Casimir inequalities for the spin-½ Heisenberg ladder with second-neighbour leg bonds

Each cell n ∈ ℤ has spins aₙ and bₙ of length ½ (ħ = 1), and

H = Σₙ [2 (aₙ·aₙ₊₁ + bₙ·bₙ₊₁ + aₙ·aₙ₊₂ + bₙ·bₙ₊₂) + aₙ·bₙ].

Bound the ground-state energy per cell, e, in exact rationals by adding angular momenta.

Bounds and percentage ranges are rounded outwards (lower ends down, upper ends up), but a fraction's decimal after ≈ is rounded to the nearest. The gap and percentages come from the printed bounds.

Averaged over n, let x = ⟨aₙ·aₙ₊₁ + bₙ·bₙ₊₁⟩/2, y = ⟨aₙ·bₙ⟩ and z = ⟨aₙ·aₙ₊₂ + bₙ·bₙ₊₂⟩/2, so that e = 4x + y + 4z. A block here is two groups of spins, with one coupling inside each and one between them. The pairs in a group of total length A add up to [A(A + 1) − Σs(s + 1)]/2, and groups of lengths A ≥ B have a scalar product in [−B(A + 1), AB]. A block's lowest level, averaged over its images under the lattice's symmetries, is a linear inequality on the means, and a linear program combines these.

Single bonds give x ≥ −3/4, y ≥ −3/4 and z ≥ −3/4, so e ≥ −3 − 3/4 − 3 = −27/4 = −6.75.

Blocks of three spins:
- (a₁ + a₂ + a₃)² ≥ 3/4 (spin ½ or more) puts its three pairs' sum at or above (3/4 − 3×3/4)/2, so 2x + z ≥ −3/4 (the last optimum had −9/4).
- a₁·(b₁ + a₃) ≥ −½×(1 + 1), so y + z ≥ −1 (was −3/2).
- a₃·(a₁ + a₅) ≥ −½×(1 + 1), so z ≥ −1/2 (was −3/4).
Then e = 2(2x + z) + (y + z) + z ≥ −3/2 − 1 − 1/2 = −3. An optimal point is x = −1/8, y = −1/2, z = −1/2.

Blocks of four spins:
- a₃·(a₁ + b₃ + a₅) ≥ −½×(3/2 + 1), so y + 2z ≥ −5/4 (was −3/2).
Then e = 2(2x + z) + (y + 2z) ≥ −3/2 − 5/4 = −11/4 = −2.75. An optimal point is x = −1/4, y = −3/4, z = −1/4. Such blocks of five or six gain nothing in x, y and z alone.

Bring in the uncoupled p = ⟨aₙ·bₙ₊₁ + bₙ·aₙ₊₁⟩/2, q = ⟨aₙ·bₙ₊₂ + bₙ·aₙ₊₂⟩/2, r = ⟨aₙ·aₙ₊₃ + bₙ·bₙ₊₃⟩/2 and t = ⟨aₙ·aₙ₊₄ + bₙ·bₙ₊₄⟩/2, which must cancel in the end:
- With a₁ + a₂ + b₃ + a₄ + a₅ of length ½, 3/2 or 5/2, 5 a₃·(a₁ + a₂ + b₃ + a₄ + a₅) + a₁·a₂ + a₁·b₃ + a₁·a₄ + a₁·a₅ + a₂·b₃ + a₂·a₄ + a₂·a₅ + b₃·a₄ + b₃·a₅ + a₄·a₅ is at least −15/4 − 3/2 = −21/4, −25/4 + 0 = −25/4 or −35/4 + 5/2 = −25/4, so 12x + 5y + 11z + 2p + 2q + 2r + t ≥ −25/4.
- With a₁ + a₂ + a₄ + a₅ of length 0, 1 or 2, −4 b₃·(a₁ + a₂ + a₄ + a₅) + a₁·a₂ + a₁·a₄ + a₁·a₅ + a₂·a₄ + a₂·a₅ + a₄·a₅ is at least 0 − 3/2 = −3/2, −2 − 1/2 = −5/2 or −4 + 3/2 = −5/2, so 2x + z − 8p − 8q + 2r + t ≥ −5/2.
- With a₁ + a₂ + a₄ + a₅ of length 0, 1 or 2, 4 a₃·(a₁ + a₂ + a₄ + a₅) + a₁·a₂ + a₁·a₄ + a₁·a₅ + a₂·a₄ + a₂·a₅ + a₄·a₅ is at least 0 − 3/2 = −3/2, −4 − 1/2 = −9/2 or −6 + 3/2 = −9/2, so 10x + 9z + 2r + t ≥ −9/2.
- With a₁ + a₂ of length 0 or 1, −2 a₅·(a₁ + a₂) + a₁·a₂ is at least 0 − 3/4 = −3/4 or −1 + 1/4 = −3/4, so x − 2r − 2t ≥ −3/4.
- (a₁ + a₃ + a₅)² ≥ 3/4 (spin ½ or more) puts its three pairs' sum at or above (3/4 − 3×3/4)/2, so 2z + t ≥ −3/4.
Then e = (1/5)(12x + 5y + 11z + 2p + 2q + 2r + t) + (1/20)(2x + z − 8p − 8q + 2r + t) + (5/44)(10x + 9z + 2r + t) + (4/11)(x − 2r − 2t) + (4/11)(2z + t) ≥ −5/4 − 1/8 − 45/88 − 3/11 − 3/11 = −107/44 ≈ −2.4318. An optimal point is x = −13/176, y = −1/4, z = −83/176, p = 21/352, q = 83/352, r = 51/352, t = 17/88.

All two-group blocks of up to six among nine consecutive spins (ordered a₁, b₁, a₂, …), with 9 unknowns, stay at −107/44. The uncoupled p, q, r and t were picked with hindsight, by trying subsets of the means in this program's certificate.

From above, take products of blocks in which two groups at full length are coupled to their least total spin. The projection theorem gives the moments, and a bond between blocks has their product. Periods of 1, 2, 3 and 4 cells were searched.
- Single spins, repeated every four cells: point a₁, b₂, b₃, a₄ up and b₁, a₂, a₃, b₄ down. Then x = (−4×1/4 + 4×1/4)/8 = 0, y = −1/4 and z = −1/4, so e ≤ −5/4 = −1.25.
- Pairs, repeated every two cells: couple a₁ with a₂ to a singlet, so that ⟨a₁·a₂⟩ = −3/4; likewise b₁ with b₂. Then x = (−2×3/4 + 2×0)/4 = −3/8, y = 0 and z = 0, so e ≤ −3/2 = −1.5.
- Up to four spins, repeated every four cells: couple a₁ + a₄ (spin 1) with a₂ + a₃ (spin 1) to a singlet, so that, for example, ⟨a₁·a₂⟩ = −1/2; likewise b₁ + b₄ with b₂ + b₃. Then x = (−4×1/2 + 2×1/4 + 2×0)/8 = −3/16, y = 0 and z = (−4×1/2 + 4×0)/8 = −1/4, so e ≤ −7/4 = −1.75.

Numerically, weighted clusters of 13 spins certify e ≥ −2.241 (2 s for the best cluster tried), and a matrix-product state of bond dimension 32 certifies e ≤ −2.066 (2 s). The gap between the rational bounds −107/44 and −7/4 is 0.682, about 33% of |e| ≈ 2.066. By the numerical bounds, the rational lower bound's own error is 27 to 54% of that gap.

The matrix-product state has x = −0.106, y = −0.314, z = −0.332, p = 0.046, q = 0.166, r = 0.099 and t = 0.098 (uncertified). Its excess over −107/44, which includes its own error, is the sum of each inequality's slack times its multiplier:

inequality | slack | multiplier | product
12x + 5y + 11z + 2p + 2q + 2r + t ≥ −25/4 | 0.476 | 1/5 | 0.095
2x + z − 8p − 8q + 2r + t ≥ −5/2 | 0.556 | 1/20 | 0.028
10x + 9z + 2r + t ≥ −9/2 | 0.748 | 5/44 | 0.085
x − 2r − 2t ≥ −3/4 | 0.250 | 4/11 | 0.091
2z + t ≥ −3/4 | 0.184 | 4/11 | 0.067

These products, from the rounded means, add up to 0.366.

With coupling J on the x and z bonds, e = 2Jx + y + 2Jz. Leaving out the uncoupled pairs, the inequalities above give:

J | optimal x, y, z | e ≥
0 to 2 | −1/4, −3/4, −1/4 | −3/4 − J
2 to 4 | −1/8, −1/4, −1/2 | −1/4 − (5/4)J